A lower bound worked in full for 3-borylcyclopropene (C₃H₅B), (4e, 4o)

The model geometry is Cs, with these bond lengths in Å: C1–C2 1.28; C1–C3, C2–C3 1.54; B–C3 1.53; C1–H1, C2–H2 1.06; C3–H3 1.09; B–H4 1.17; B–H5 1.17. Angles: C1–C3–B 121°, H3–C3–B 119°, H4–B–C3 120°, H5–B–C3 120°, H1–C1–C3 141°. Dihedrals: H1–C1–C3–B 75°, C1–C3–B–H4 about −151°, H5–B–C3–C1 about 29°, H3–C3–B–H4 0°. H is the Coulomb Hamiltonian of 4 electrons in the 4 natural orbitals of a ¹A′ CASSCF/cc-pVDZ solution, with 12 inner orbitals (9 a′, 3 a″) kept full.

Orbitals (Cs labels; main atomic weights):
1 (a′): σ(C1–C2); C1/C2 2p 79%, C1/C2 2s 17%
2 (a′): mixed; C1/C2 2p 98%
3 (a″): mixed; C1/C2 2p 99%
4 (a″): σ*(C1–C2); C1/C2 2p 56%, C1/C2 2s 36%

With E_pq = Σ_σ a†_pσ a_qσ, and leaving out the constant energy of the nuclei and inner orbitals, H = Σ h_pq E_pq + ½ Σ (pq|rs)(E_pq E_rs − δ_qr E_ps). The integrals below, rounded to whole millihartrees (mEh), define this finite model, whose lower bounds say nothing about the continuum. Those not related to them by permutation symmetry are zero.
h₁₁ = −2308, h₂₂ = −1823, h₃₃ = −1552, h₄₄ = −1325, h₁₂ = −3, h₃₄ = −2
(11|11) = 681, (22|22) = 471, (33|33) = 532, (44|44) = 664, (11|22) = 502, (11|33) = 513, (11|44) = 647, (22|33) = 488, (22|44) = 501, (33|44) = 535
(12|12) = 48, (13|13) = 18, (14|14) = 151, (23|23) = 144, (24|24) = 28, (34|34) = 44
(12|22) = 1, (12|34) = 41, (13|24) = 22, (14|23) = 112, (22|34) = 1, (33|34) = 1

Enclose its lowest singlet energy E by a trial state and a certificate short enough to check.

Energy bounds are rounded outwards (lower ones down, upper ones up), and floors on eigenvalues and the certificate's constant are rounded down. Gaps come from the printed energies.

The determinant Φ with occupations |2200⟩ has E₀ = 2h₁₁ + 2h₂₂ + (11|11) + (22|22) + 4(11|22) − 2(12|12) = −5198. These orthogonal functions have its spin:
E₃₂²Φ/2, with coupling to Φ (23|23) = 144, lies −2h₂₂ + 2h₃₃ − (22|22) + (33|33) − 4(11|22) + 4(11|33) + 2(12|12) − 2(13|13) = 707 above it
E₃₂E₄₁Φ, with squared norm 4 and coupling to Φ −2(13|24) + 4(14|23) = 404
E₄₁²Φ/2, with coupling to Φ (14|14) = 151
E₃₁²E₄₂²Φ/4, with coupling to Φ 0
On Φ and these, H − E₀ has the lower triangle [0; 144, 707; 404, 366, 6408; 151, 0, 366, 1985; 0, 151, 404, 144, 2692]. The coefficients 1, −0.17, −0.05, −0.07, 0.02 give E ≤ −5198 − 56.6984/1.0442 ≤ −5252.29. Full CI, which is numerically exact, gives E ≤ −5255.024, so the correlation energy E₀ − E is 57.024 mEh.

On 4 electrons, H is a sum over pairs of K = (h + h′)/3 + v, where h and h′ act on the pair's two electrons and v is their repulsion. A singlet has on average 3 singlet and 3 triplet pairs. Each costs at least K's lowest eigenvalue for its spin (the D condition). The normalized pair 11 has 2×(−2308)/3 + 681 = −857.7, and 12 has (−2308 − 1823)/3 + 502 ± 48. Here are K's blocks, as rounded lower triangles, each with a floor on its eigenvalues that was proved by exact elimination.
Singlet 11, 12, 22, 33, 34, 44: [−857.7; −1.4, −827.0; 48.0, 0, −744.3; 18.0, 0, 144.0, −502.7; 0, 134.0, 0, 0.5, −380.0; 151.0, 0, 28.0, 44.0, −0.9, −219.3] ≥ −905.1
Singlet 13, 14, 23, 24: [−755.7; −0.7, −413.0; −1.0, 63.0, −493.0; 153.0, −1.0, 0.3, −520.3] ≥ −831.1
Triplet 12, 34: [−923.0; −90.0, −468.0] ≥ −940.2
Triplet 13, 14, 23, 24: [−791.7; −0.7, −715.0; −1.0, 19.0, −781.0; −71.0, −1.0, 0.3, −576.3] ≥ −813.1
So E ≥ −3×905.1 − 3×940.2 = −5535.9, a gap of 493% of the correlation energy.

Holes give the Q condition. The full shell has the Fock elements F₁₁ = −2308 + 681 + 2×502 − 48 + 2×513 − 18 + 2×647 − 151 = 1480, F₂₂ = −1823 + 471 + 2×502 − 48 + 2×488 − 144 + 2×501 − 28 = 1410, F₃₃ = −1552 + 532 + 2×513 − 18 + 2×488 − 144 + 2×535 − 44 = 1846, F₄₄ = −1325 + 664 + 2×647 − 151 + 2×501 − 28 + 2×535 − 44 = 2482, F₁₂ = −2 and F₃₄ = 1, and the energy tr(h + F) = 210. Its 4 holes have −F for h and the same repulsion, and form 3 singlet and 3 triplet pairs.
Singlet 11, 12, 22, 33, 34, 44: [−305.7; 0.9, −413.3; 48.0, 2.4, −469.0; 18.0, 0, 144.0, −698.7; 0, 134.0, 0, 0.9, −863.7; 151.0, 0, 28.0, 44.0, −0.5, −990.7] ≥ −1027.3
Singlet 13, 14, 23, 24: [−577.7; −0.3, −522.7; 0.7, 63.0, −453.3; 153.0, 0.7, 0.7, −768.3] ≥ −853.3
Triplet 12, 34: [−509.3; −90.0, −951.7] ≥ −969.4
Triplet 13, 14, 23, 24: [−613.7; −0.3, −824.7; 0.7, 19.0, −741.3; −71.0, 0.7, 0.7, −824.3] ≥ −846.1
So E ≥ 210 − 3×1027.3 − 3×969.4 = −5780.1, a gap of 921%.

Subtracting squares first does better. Let γ_pq = ⟨E_pq⟩ and Γ_pq,rs = Σ_στ ⟨a†_pσ a†_qτ a_sτ a_rσ⟩ = Γ_qp,sr = Γ_rs,pq in a real state, so that ⟨H⟩ = Σ h_pq γ_pq + ½ Σ (pr|qs) Γ_pq,rs. ‖B‖² is ⟨B†B⟩ summed over any spin components, P†_pq = a†_p↑a†_q↓ + a†_q↑a†_p↓ (one term if p = q), T†_pq creates a normalized triplet pair, and σ_pq = a†_p σ a_q with Pauli's matrices.
s₁ = ‖E₁₄ + 0.45E₂₃ + 0.18E₃₂ + 0.11E₄₁‖² = 0.0121γ₁₁ + 0.0324γ₂₂ + 0.2025γ₃₃ + γ₄₄ + 1.0121Γ₁₄,₄₁ + 0.2349Γ₂₃,₃₂ + 0.22Γ₁₁,₄₄ + 0.459Γ₁₂,₄₃ + 0.9396Γ₁₃,₄₂ + 0.162Γ₂₂,₃₃
s₂ = ‖T†₁₄ + 0.02T†₂₄‖² = 3.0012 − 1.5γ₁₁ − 0.0006γ₂₂ − 1.5006γ₄₄ − 0.06γ₁₂ + 0.5Γ₁₄,₁₄ − 0.5Γ₁₄,₄₁ + 0.0002Γ₂₄,₂₄ − 0.0002Γ₂₄,₄₂ + 0.02Γ₁₄,₂₄ − 0.02Γ₁₄,₄₂
s₃ = ‖E₁₂ + 0.66E₄₃ + 0.01E₂₂‖² = 1.0001γ₂₂ + 0.4356γ₃₃ + Γ₁₂,₂₁ + 0.0001Γ₂₂,₂₂ + 0.4356Γ₃₄,₄₃ + 0.02Γ₁₂,₂₂ + 1.32Γ₁₃,₂₄ + 0.0132Γ₂₃,₂₄
s₄ = ‖P†₁₁ + 0.2P†₂₂ + 0.08P†₄₄ + 0.06P†₃₃‖² = 1.05 − γ₁₁ − 0.04γ₂₂ − 0.0036γ₃₃ − 0.0064γ₄₄ + 0.5Γ₁₁,₁₁ + 0.02Γ₂₂,₂₂ + 0.0018Γ₃₃,₃₃ + 0.0032Γ₄₄,₄₄ + 0.2Γ₁₁,₂₂ + 0.06Γ₁₁,₃₃ + 0.08Γ₁₁,₄₄ + 0.012Γ₂₂,₃₃ + 0.016Γ₂₂,₄₄ + 0.0048Γ₃₃,₄₄
s₅ = ‖E₂₃ − 0.48E₁₄ + 0.13E₃₂ + 0.06E₄₁‖² = 0.0036γ₁₁ + 0.0169γ₂₂ + γ₃₃ + 0.2304γ₄₄ + 0.234Γ₁₄,₄₁ + 1.0169Γ₂₃,₃₂ − 0.0576Γ₁₁,₄₄ − 0.0048Γ₁₂,₄₃ − 0.9444Γ₁₃,₄₂ + 0.26Γ₂₂,₃₃
s₆ = ‖E₂₄ + 0.78E₁₃ + 0.03E₄₂‖² = 0.0009γ₂₂ + 0.6084γ₃₃ + γ₄₄ + 0.6084Γ₁₃,₃₁ + 1.0009Γ₂₄,₄₂ + 0.0468Γ₁₂,₃₄ + 1.56Γ₁₄,₃₂ + 0.06Γ₂₂,₄₄
s₇ = ‖σ₁₄ + 0.77σ₂₃ − 0.18σ₃₂ − 0.1σ₄₁‖² = 0.03γ₁₁ + 0.0972γ₂₂ + 1.7787γ₃₃ + 3γ₄₄ − 2.02Γ₁₄,₁₄ − 1.01Γ₁₄,₄₁ − 1.2506Γ₂₃,₂₃ − 0.6253Γ₂₃,₃₂ + 0.6Γ₁₁,₄₄ + 1.028Γ₁₂,₃₄ + 0.514Γ₁₂,₄₃ − 3.152Γ₁₃,₂₄ − 1.576Γ₁₃,₄₂ + 0.8316Γ₂₂,₃₃
s₈ = ‖E₁₃ − 0.78E₂₄ − 0.02E₄₂‖² = 0.0004γ₂₂ + γ₃₃ + 0.6084γ₄₄ + Γ₁₃,₃₁ + 0.6088Γ₂₄,₄₂ − 0.04Γ₁₂,₃₄ − 1.56Γ₁₄,₃₂ + 0.0312Γ₂₂,₄₄
s₉ = ‖P†₂₂ − 0.21P†₁₁ + 0.18P†₃₃ + 0.01P†₄₄‖² = 1.0766 − 0.0441γ₁₁ − γ₂₂ − 0.0324γ₃₃ − 0.0001γ₄₄ + 0.02205Γ₁₁,₁₁ + 0.5Γ₂₂,₂₂ + 0.0162Γ₃₃,₃₃ + 0.00005Γ₄₄,₄₄ − 0.21Γ₁₁,₂₂ − 0.0378Γ₁₁,₃₃ − 0.0021Γ₁₁,₄₄ + 0.18Γ₂₂,₃₃ + 0.01Γ₂₂,₄₄ + 0.0018Γ₃₃,₄₄

In ⟨H⟩ − 433s₁ − 107.4s₂ − 108.1s₃ − 244s₄ − 125s₅ − 97.8s₆ − 28s₇ − 23.5s₈ − 11s₉, these coefficients change:
constant: −3.0012×107.4 − 1.05×244 − 1.0766×11 ≥ −590.38
γ₁₁: −2308 − 0.0121×433 + 1.5×107.4 + 244 − 0.0036×125 − 0.03×28 + 0.0441×11 ≈ −1908.94
γ₂₂: −1823 − 0.0324×433 + 0.0006×107.4 − 1.0001×108.1 + 0.04×244 − 0.0169×125 − 0.0009×97.8 − 0.0972×28 − 0.0004×23.5 + 11 ≈ −1929.25
γ₃₃: −1552 − 0.2025×433 − 0.4356×108.1 + 0.0036×244 − 125 − 0.6084×97.8 − 1.7787×28 − 23.5 + 0.0324×11 ≈ −1943.34
γ₄₄: −1325 − 433 + 1.5006×107.4 + 0.0064×244 − 0.2304×125 − 97.8 − 3×28 − 0.6084×23.5 + 0.0001×11 ≈ −1820.17
γ₁₂: −6 + 0.06×107.4 ≈ 0.44
Γ₁₁,₁₁: 340.5 − 0.5×244 − 0.02205×11 ≈ 218.26
Γ₁₂,₂₁: 48 − 108.1 = −60.1
Γ₁₃,₃₁: 18 − 0.6084×97.8 − 23.5 ≈ −65
Γ₁₄,₁₄: 647 − 0.5×107.4 + 2.02×28 = 649.86
Γ₁₄,₄₁: 151 − 1.0121×433 + 0.5×107.4 − 0.234×125 + 1.01×28 ≈ −234.51
Γ₂₂,₂₂: 235.5 − 0.0001×108.1 − 0.02×244 − 0.5×11 ≈ 225.11
Γ₂₃,₂₃: 488 + 1.2506×28 ≈ 523.02
Γ₂₃,₃₂: 144 − 0.2349×433 − 1.0169×125 + 0.6253×28 ≈ −67.32
Γ₂₄,₂₄: 501 − 0.0002×107.4 ≈ 500.98
Γ₂₄,₄₂: 28 + 0.0002×107.4 − 1.0009×97.8 − 0.6088×23.5 ≈ −84.17
Γ₃₃,₃₃: 266 − 0.0018×244 − 0.0162×11 ≈ 265.38
Γ₃₄,₄₃: 44 − 0.4356×108.1 ≈ −3.09
Γ₄₄,₄₄: 332 − 0.0032×244 − 0.00005×11 ≈ 331.22
Γ₁₁,₂₂: 48 − 0.2×244 + 0.21×11 = 1.51
Γ₁₁,₃₃: 18 − 0.06×244 + 0.0378×11 ≈ 3.78
Γ₁₁,₄₄: 151 − 0.22×433 − 0.08×244 + 0.0576×125 − 0.6×28 + 0.0021×11 ≈ 26.64
Γ₁₂,₂₂: 2 − 0.02×108.1 ≈ −0.16
Γ₁₂,₃₄: 44 − 0.0468×97.8 − 1.028×28 + 0.04×23.5 ≈ 11.58
Γ₁₂,₄₃: 224 − 0.459×433 + 0.0048×125 − 0.514×28 ≈ 11.46
Γ₁₃,₂₄: 82 − 1.32×108.1 + 3.152×28 ≈ 27.56
Γ₁₃,₄₂: 224 − 0.9396×433 + 0.9444×125 + 1.576×28 ≈ −20.67
Γ₁₄,₂₄: −0.02×107.4 ≈ −2.15
Γ₁₄,₃₂: 44 − 1.56×97.8 + 1.56×23.5 ≈ −71.91
Γ₁₄,₄₂: 0.02×107.4 ≈ 2.15
Γ₂₂,₃₃: 144 − 0.162×433 − 0.012×244 − 0.26×125 − 0.8316×28 − 0.18×11 ≈ 13.16
Γ₂₂,₄₄: 28 − 0.016×244 − 0.06×97.8 − 0.0312×23.5 − 0.01×11 ≈ 17.38
Γ₂₃,₂₄: 2 − 0.0132×108.1 ≈ 0.57
Γ₃₃,₄₄: 44 − 0.0048×244 − 0.0018×11 ≈ 42.81
Sharing each, unrounded, among its equal moments gives new integrals, and a new K.
Singlet 11, 12, 22, 33, 34, 44: [−836.11; 0.10, −837.50; 1.51, −0.01, −835.95; 3.78, 0, 13.16, −764.80; 0, 11.52, 0, 0.47, −722.59; 26.64, 0, 17.38, 42.81, −0.94, −551.01] ≥ −838.74
Singlet 13, 14, 23, 24: [−836.10; −0.67, −827.69; 0.07, 5.05, −835.16; 3.45, 0.07, −0.38, −833.00] ≥ −838.63
Triplet 12, 34: [−717.30; 0.06, −716.42] ≥ −717.31
Triplet 13, 14, 23, 24: [−706.09; −0.67, −358.67; 0.07, 76.95, −700.53; 24.12, −2.07, −0.38, −664.65] ≥ −717.29
So E ≥ −590.38 − 3×838.74 − 3×717.31 = −5258.53, a gap of 6.1%, and with the short trial state −5258.53 ≤ E ≤ −5252.29.

What each square buys, with the weights optimized afresh each time:
square | E ≥ with those up to it | E ≥ with all but it
s₁ | −5450.5 | −5406.3
s₂ | −5384.8 | −5327.9
s₃ | −5360.1 | −5356.0
s₄ | −5285.9 | −5348.7
s₅ | −5268.9 | −5285.9
s₆ | −5268.4 | −5264.7
s₇ | −5260.0 | −5267.1
s₈ | −5259.2 | −5259.9
s₉ | −5258.4 | −5259.2

A semidefinite program over all squares of aa, a†a† and a†a (DQG) certifies −5256.345 (a gap of 2.3%, in 0.03 s). Adding T1 and T2′, the sums of two squares of cubic operators whose three-electron terms cancel, gives −5255.066 (a gap of 0.074%, in 0.07 s).